Cutting planes from counting electrons and coupling spins: 5 electrons in 6 orbitals of C₆⁺ as a straight chain with spacing 1.25 Å

C₆⁺, as a straight chain with spacing 1.25 Å. It lies along z. We keep 5 electrons in 6 localized ROHF/6-31G orbitals of the doublet, and freeze the other 30. Filled in the mean field: 1 = σ(C4–C5), 2 = πy(C4–C5). Half filled: 3 = px(C1) + px(C2) − px(C3) − px(C4) + px(C5) + px(C6). Empty: 4 = πy*(C4–C5), 5 = πx*(C3–C4), 6 = σ*(C4–C5).

H = Σ h_pq E_pq + ½ Σ (pq|rs)(E_pq E_rs − δ_qr E_ps), where E_pq = a_p†a_q + b_p†b_q, and a and b annihilate up and down electrons. Our bounds are for this finite model, defined by these rounded integrals, with h_pq = h_qp, (pq|rs) = (qp|rs) = (rs|pq) and all others zero. All energies are in millihartree.
h11 = −3292, h22 = −2374, h33 = −1706, h44 = −2093, h55 = −1634, h66 = −1782, h16 = 6, h24 = −8, h35 = −349
(11|11) = 771, (11|22) = 502, (11|33) = 293, (11|44) = 538, (11|55) = 418, (11|66) = 734, (22|22) = 432, (22|33) = 271, (22|44) = 458, (22|55) = 340, (22|66) = 508, (33|33) = 280, (33|44) = 290, (33|55) = 315, (33|66) = 303, (44|44) = 519, (44|55) = 396, (44|66) = 563, (55|55) = 478, (55|66) = 431, (66|66) = 753
(12|12) = 62, (13|13) = 6, (14|14) = 30, (15|15) = 23, (16|16) = 150, (23|23) = 5, (24|24) = 126, (25|25) = 7, (26|26) = 29, (34|34) = 6, (35|35) = 74, (36|36) = 11, (45|45) = 12, (46|46) = 52, (56|56) = 30
(11|16) = 4, (11|24) = 8, (11|35) = 110, (22|16) = −12, (22|24) = −15, (22|35) = 72, (33|16) = 11, (33|24) = 12, (44|16) = 17, (44|24) = 20, (44|35) = 79, (55|16) = 64, (55|24) = 66, (66|16) = −4, (66|35) = 115
(12|14) = 5, (12|26) = −4, (12|46) = 53, (13|15) = 11, (13|36) = 2, (13|56) = 7, (14|26) = 28, (14|46) = 7, (15|36) = 10, (15|56) = 21, (16|24) = 105, (16|35) = 6, (23|25) = 4, (23|34) = 1, (23|45) = 3, (24|35) = −2, (25|34) = 3, (25|45) = 5, (26|46) = −1, (34|45) = 7, (36|56) = 17

How far can a lower bound on the energy E of the lowest doublet be raised by linear inequalities that can be derived by hand, with no new matrix conditions? The variational 2-RDM (two-electron reduced density matrix) lower bound, or bootstrap, is a semidefinite program. Its unknowns are the one- and two-body moments (expectation values), and it minimizes ⟨H⟩ under conditions that the true state meets. The moments that it finds, the minimizer, need not be those of any state. They can be taken real, and averaged over spin rotations and the changes of orbitals' signs that leave H unchanged. For an open shell, averaging over rotations makes the program smaller but the bound weaker. We start with the sum rules ⟨N⟩ = 5, ⟨E_pq N⟩ = 5⟨E_pq⟩ and ⟨S²⟩ = ¾, and with ⟨O†O⟩ ≥ 0 for every O that removes two electrons (the P condition), adds two (Q) or moves one (G). At each step we try several further conditions, and keep the cheapest that gains at least half as much as the best.

For orbital 1, say, n1 = E11, m1 = 2 − n1, q1 = n1 − 1, S1 is its spin, and z1, s1 and d1 project on zero, single and double occupation. A configuration lists the number of electrons in each orbital. The upper bound comes from a truncated configuration-interaction (CI) trial state, here CISD (up to two electrons moved from 221000), at −8871.977. Its main configurations, with their weights rounded down, are 221000 97.5%, 201200 1.5%, 111101 0.57%, 021002 0.19%, 211100 0.02%. We build several such states with the help of full CI, which is affordable here, and pick one with a small error. Full CI also guides the search, by showing how much is left to gain. Numbers are computed in floating point unless they are called proved. Proved bounds are rounded outwards. Unproved energies and gains can be off by 1 in their last digit, as we round them so that they add up. Working uses the printed numbers, an expectation value given without working uses the unrounded moments, and a 0 may be a small number rounded.

Step 1. P, Q and G give −8873.954, which leaves a gap of 1.977. We show a few of the moments, rounded, in units of 10⁻⁴. We mostly pick ones that differ a lot from the trial state's, or that a test below depends on.
moment | meaning | trial state | minimizer
z1 | σ(C4–C5) empty | 23 | 28
m2n4 | holes in πy(C4–C5) times electrons in πy*(C4–C5) | 681 | 747
m2n6 | holes in πy(C4–C5) times electrons in σ*(C4–C5) | 62 | 89
S1·S2 | spin correlation of σ(C4–C5) and πy(C4–C5) | −25 | −39
S2·S3 | spin correlation of πy(C4–C5) and orbital 3 | −1 | −45
S3·S4 | spin correlation of orbital 3 and πy*(C4–C5) | 1 | 33
E41E62 | electrons from σ(C4–C5) to πy*(C4–C5) and from πy(C4–C5) to σ*(C4–C5) | 115 | −64
Against the trial state, the minimizer changes the terms of H that move no electrons by +3.47. Among the others, it saves most on moving two electrons from σ(C4–C5) and πy(C4–C5) to πy*(C4–C5) and σ*(C4–C5) (−2.87).

To find the numbered tests, we scan thousands of simple inequalities at the minimizer, and pick a few that it breaks, favouring short ones with a large estimated gain. For contrast, we sometimes add one that it meets.

(1) The spin of σ(C4–C5) can't pair fully with πy(C4–C5) and σ*(C4–C5) at once. They have spin j ≤ 1, and its product with a spin ½ is at least −(j + 1)/2. So S1·(S2 + S6) ≥ −s1.
⟨s1 + S1·S2 + S1·S6⟩ = 54 + (−39) + (−33) = −18, which is impossible. The trial state gives 0.9.

(2) X = m2 − n4, or 2 less the electrons in πy(C4–C5) and πy*(C4–C5), takes integer values, so X² ≥ X.
⟨X⟩ = ⟨m2 − n4⟩ = 429 − 413 = 16
⟨X²⟩ = ⟨m2 + n4 + 2 z2 + 2 d4 − 2 m2n4⟩ = 429 + 413 + 2(164) + 2(163) − 2(747) = 2
⟨½X(X − 1)⟩ = ½(2) − ½(16) = −7, which is impossible. The trial state gives 7.4. Mixing in 7/14.4 ≈ 49% of the trial state would repair it, so alone it can close at most that much of the gap.

(3) An odd number of electrons in σ(C4–C5), πy(C4–C5) and σ*(C4–C5) leaves a net spin. With Y = m1 + m2 − n6 − 1 and T = S1 + S2 + S6, Y + 2Tz is odd, so its square is at least 1, and averaging over rotations gives 3Y² + 4T² ≥ 3.
⟨Y²⟩ = ⟨1 − m1 − m2 + 3 n6 + 2 z1 + 2 z2 + 2 d6 + 2 m1m2 − 2 m1n6 − 2 m2n6⟩ = 10000 − 110 − 429 + 3(109) + 2(28) + 2(164) + 2(25) + 2(90) − 2(161) − 2(89) = 9902
⟨T²⟩ = ⟨¾ s1 + ¾ s2 + ¾ s6 + 2 S1·S2 + 2 S1·S6 + 2 S2·S6⟩ = ¾(54) + ¾(102) + ¾(60) + 2(−39) + 2(−33) + 2(16) = 50
⟨3Y² + 4T² − 3⟩ = 3(9902) + 4(50) − 30000 = −94, which is impossible. The trial state gives 3.8.

A triangle inequality says that the probabilities of an occupation pattern on three spin orbitals and of its opposite have a nonnegative sum.
A condition's cost is its number of Lagrange multipliers: one for an equation or inequality, and r(r + 1)/2 for each spin block with r rows, which makes 2034 for P, Q and G. Its gain is the rise in the bound when we add it and solve again.
condition | cost | gain
(1) alone | 1 | 0.162
(2) alone | 1 | 0.016
(3) alone | 1 | 0.036
(2) for every choice of orbitals | 15 | 0.016
(3) for every choice of orbitals | 20 | 0.251
(1) for every choice of orbitals | 60 | 0.256
all triangle inequalities | 440 | 0.262
We keep (1) alone, and the gap falls to 1.815.

Step 2.
moment | meaning | trial state | minimizer
d6 | σ*(C4–C5) doubly occupied | 21 | 27
m1n6 | holes in σ(C4–C5) times electrons in σ*(C4–C5) | 136 | 165
q3n5 | excess electrons in orbital 3 times electrons in πx*(C3–C4) | 0 | −9
S2·S3 | spin correlation of πy(C4–C5) and orbital 3 | −1 | −54
E41E62 | electrons from σ(C4–C5) to πy*(C4–C5) and from πy(C4–C5) to σ*(C4–C5) | 115 | −27

(4) An odd number of electrons in σ(C4–C5), πy*(C4–C5) and σ*(C4–C5) leaves a net spin. With Y = m1 + n4 − n6 − 1 and T = S1 + S4 + S6, Y + 2Tz is odd, so 3Y² + 4T² ≥ 3.
⟨Y²⟩ = ⟨1 − m1 − n4 + 3 n6 + 2 z1 + 2 d4 + 2 d6 + 2 m1n4 − 2 m1n6 − 2 n4n6⟩ = 10000 − 117 − 408 + 3(108) + 2(27) + 2(164) + 2(27) + 2(87) − 2(165) − 2(86) = 9907
⟨T²⟩ = ⟨¾ s1 + ¾ s4 + ¾ s6 + 2 S1·S4 + 2 S1·S6 + 2 S4·S6⟩ = ¾(62) + ¾(79) + ¾(54) + 2(13) + 2(−32) + 2(−33) ≈ 42
⟨3Y² + 4T² − 3⟩ = 3(9907) + 4(42) − 30000 = −111, which is impossible. The trial state gives 81. So alone it can close at most 111/192 ≈ 58% of the gap.

(5) X = q3 + n5, the electrons in orbital 3 and πx*(C3–C4) less 1, takes integer values, so X² ≥ X.
⟨X⟩ = ⟨q3 + n5⟩ = 5 + 11 = 16
⟨X²⟩ = ⟨1 + n5 − s3 + 2 d5 + 2 q3n5⟩ = 10000 + 11 − 9994 + 2(4) + 2(−9) = 7
⟨½X(X − 1)⟩ = ½(7) − ½(16) = −4.5, which is impossible. The trial state gives 1.4. So alone it can close at most 4.5/5.9 ≈ 76% of the gap.

(6) Let T = S1 + S2 + S3, the spin of σ(C4–C5), πy(C4–C5) and orbital 3, and X = s3 − s1 − s2. If just 3 is singly occupied, X = 1 and a spin is left over, so T² ≥ ¾. Otherwise X ≤ 0. So T² ≥ ¾X.
⟨T² − ¾X⟩ = ⟨(3/2) s1 + (3/2) s2 + 2 S1·S2 + 2 S1·S3 + 2 S2·S3⟩ = (3/2)(62) + (3/2)(70) + 2(−31) + 2(13) + 2(−54) = 54, so it holds. The trial state gives 127.

(7) The spin of σ*(C4–C5) can't pair fully with σ(C4–C5) and πy*(C4–C5) at once. They have spin j ≤ 1. So S6·(S1 + S4) ≥ −s6.
⟨s6 + S1·S6 + S4·S6⟩ = 54 + (−32) + (−33) = −11, which is impossible. The trial state gives 0.9.

condition | cost | gain
(4) alone | 1 | 0.037
(5) alone | 1 | 0.013
(7) alone | 1 | 0.093
(5) for every choice of orbitals | 15 | 0.026
(3) for every choice of orbitals | 20 | 0.113
(4) for every choice of orbitals | 60 | 0.042
(6) for every choice of orbitals | 60 | 0.000
(7) for every choice of orbitals | 60 | 0.094
all triangle inequalities | 440 | 0.125
We keep (7) alone, and the gap falls to 1.722.

Step 3. The unit is now 10⁻⁵.
moment | meaning | trial state | minimizer
q3 | excess electrons in orbital 3 | −5 | 65
m1n6 | holes in σ(C4–C5) times electrons in σ*(C4–C5) | 1357 | 1675
S2·S3 | spin correlation of πy(C4–C5) and orbital 3 | −7 | −648
S3·S4 | spin correlation of orbital 3 and πy*(C4–C5) | 5 | 357
E61E42 | electrons from σ(C4–C5) to σ*(C4–C5) and from πy(C4–C5) to πy*(C4–C5) | −13494 | −14469

(8) An orbital that is empty or doubly occupied acts as a spin ½ (Anderson's pseudospin), which adding a pair flips. W = ¼[(n1 − 1)(n3 − 1) + (E13² + E31²)] is a product of the pseudospins of σ(C4–C5) and orbital 3. It is ¼ or −¾ if neither is singly occupied, and otherwise 0. So W ≤ ¼(1 − s3).
⟨¼(1 − s3) − W⟩ = ⟨¼ − ¼ q3 − ¼ s3 + ¼ m1q3 − ½ E31²⟩ = 25000 − ¼(65) − ¼(99933) + ¼(−67) − ½(7) = −19.75, which is impossible. The trial state gives 5.2. So alone it can close at most 19.75/24.95 ≈ 79% of the gap.

(9) X = m1 − n6, or 2 less the electrons in σ(C4–C5) and σ*(C4–C5), takes integer values, so X² ≥ X.
⟨X⟩ = ⟨m1 − n6⟩ = 1165 − 1085 = 80
⟨X²⟩ = ⟨m1 + n6 + 2 z1 + 2 d6 − 2 m1n6⟩ = 1165 + 1085 + 2(305) + 2(256) − 2(1675) = 22
⟨½X(X − 1)⟩ = ½(22) − ½(80) = −29, which is impossible. The trial state gives 68. So alone it can close at most 29/97 ≈ 30% of the gap.

(10) While πy(C4–C5) holds one electron, the other orbitals have spin 0 or 1, to make ½ in all. Then S2·S = ½(S² + S2² − (S − S2)²) is ¾ or −¼. So S2·S ≥ −¼ s2.
⟨S2·S⟩ = ⟨¾ s2 + S1·S2 + S2·S3 + S2·S4 + S2·S5 + S2·S6⟩ = ¾(544) + (−233) + (−648) + (−235) + (−1) + 103 = −606
⟨¼ s2 + S2·S⟩ = ¼(544) + (−606) = −470, which is impossible. The trial state gives 146. So alone it can close at most 470/616 ≈ 76% of the gap.

condition | cost | gain
(8) alone | 1 | 0.003
(9) alone | 1 | 0.028
(10) alone | 1 | 0.003
(10) for every choice of orbitals | 6 | 0.003
(9) for every choice of orbitals | 15 | 0.037
(3) for every choice of orbitals | 20 | 0.044
(8) for every choice of orbitals | 30 | 0.003
all triangle inequalities | 440 | 0.066
We keep (9) for every choice of orbitals, and the gap falls to 1.685.

Step 4. The unit is now 10⁻⁴.
moment | meaning | trial state | minimizer
m1n6 | holes in σ(C4–C5) times electrons in σ*(C4–C5) | 136 | 166
S1·S3 | spin correlation of σ(C4–C5) and orbital 3 | 0 | 20
S2·S3 | spin correlation of πy(C4–C5) and orbital 3 | −1 | −64
S3·S4 | spin correlation of orbital 3 and πy*(C4–C5) | 1 | 29
E61E42 | electrons from σ(C4–C5) to σ*(C4–C5) and from πy(C4–C5) to πy*(C4–C5) | −1349 | −1446
Against the trial state, the minimizer changes the terms of H that move no electrons by +2.83. Among the others, it saves most on moving two electrons from σ(C4–C5) and πy(C4–C5) to πy*(C4–C5) and σ*(C4–C5) (−2.04), then a pair from σ(C4–C5) to σ*(C4–C5) (−0.77).

(11) An odd number of electrons in σ(C4–C5), orbital 3 and σ*(C4–C5) leaves a net spin. With Y = m1 + q3 − n6 and T = S1 − S3 + S6, Y + 2Tz is odd, so 3Y² + 4T² ≥ 3.
⟨Y²⟩ = ⟨1 + m1 + n6 + 2 z1 − s3 + 2 d6 + 2 m1q3 − 2 m1n6 − 2 q3n6⟩ = 10000 + 114 + 110 + 2(30) − 9995 + 2(27) + 2(−8) − 2(166) − 2(−6) = 7
⟨T²⟩ = ⟨¾ s1 + ¾ s3 + ¾ s6 − 2 S1·S3 + 2 S1·S6 − 2 S3·S6⟩ = ¾(54) + ¾(9995) + ¾(56) − 2(20) + 2(−33) − 2(15) ≈ 7443
⟨3Y² + 4T² − 3⟩ = 3(7) + 4(7443) − 30000 = −207, which is impossible. The trial state gives 145. So alone it can close at most 207/352 ≈ 59% of the gap.

condition | cost | gain
(11) alone | 1 | 0.005
(3) for every choice of orbitals | 20 | 0.022
(11) for every choice of orbitals | 60 | 0.005
all triangle inequalities | 440 | 0.036
We keep (3) for every choice of orbitals, and the gap falls to 1.663.

In one more step we solve with 6 conditions, but the one that we would keep narrows the gap by under 1%. We stop without it.

Erdahl's T1 condition is ⟨O†O + OO†⟩ ≥ 0 for any sum O of products of three annihilators. The three-body terms cancel. T2 is like T1, but for products of a creator followed by two annihilators. T2′ extends T2 by letting each of its two squares add its own single annihilators, on any of the same orbitals, to O.
These four additions cost 37, and close 16% of the gap. Leaving out each addition in turn would lose 0.052, 0.030, 0.015 and 0.022. For comparison, P, Q and G would leave 1.035 with all of T1 at a cost of 2695, or 0.451 with all of T2′ at a cost of 30201. On top of all of T2′, our inequalities would add next to nothing.

For the member of the multiplet with Sz = S, which S₊ annihilates, instead of the average over rotations, P, Q and G alone would cost 5772 and leave an energy gap of 1.574.

For the conditions that we kept, the Lagrange multipliers write H as a constant plus terms with nonnegative expectation values (a sum-of-squares certificate, too long to print). Rounding them and the trial state, checking in exact arithmetic and rounding the result outwards proves −8873.640 ≤ E ≤ −8871.976.
Evaluating the certificate in the trial state shows where the remaining gap is, rounded so as to add up: 0.258 in P, 0.109 in Q, 1.154 in G, 0.014 in (1), 0.010 in (7), 0.074 in (9) for every choice of orbitals and 0.044 in (3) for every choice of orbitals. Full CI gives −8872.402, so 0.425 of the gap is the trial state's own error.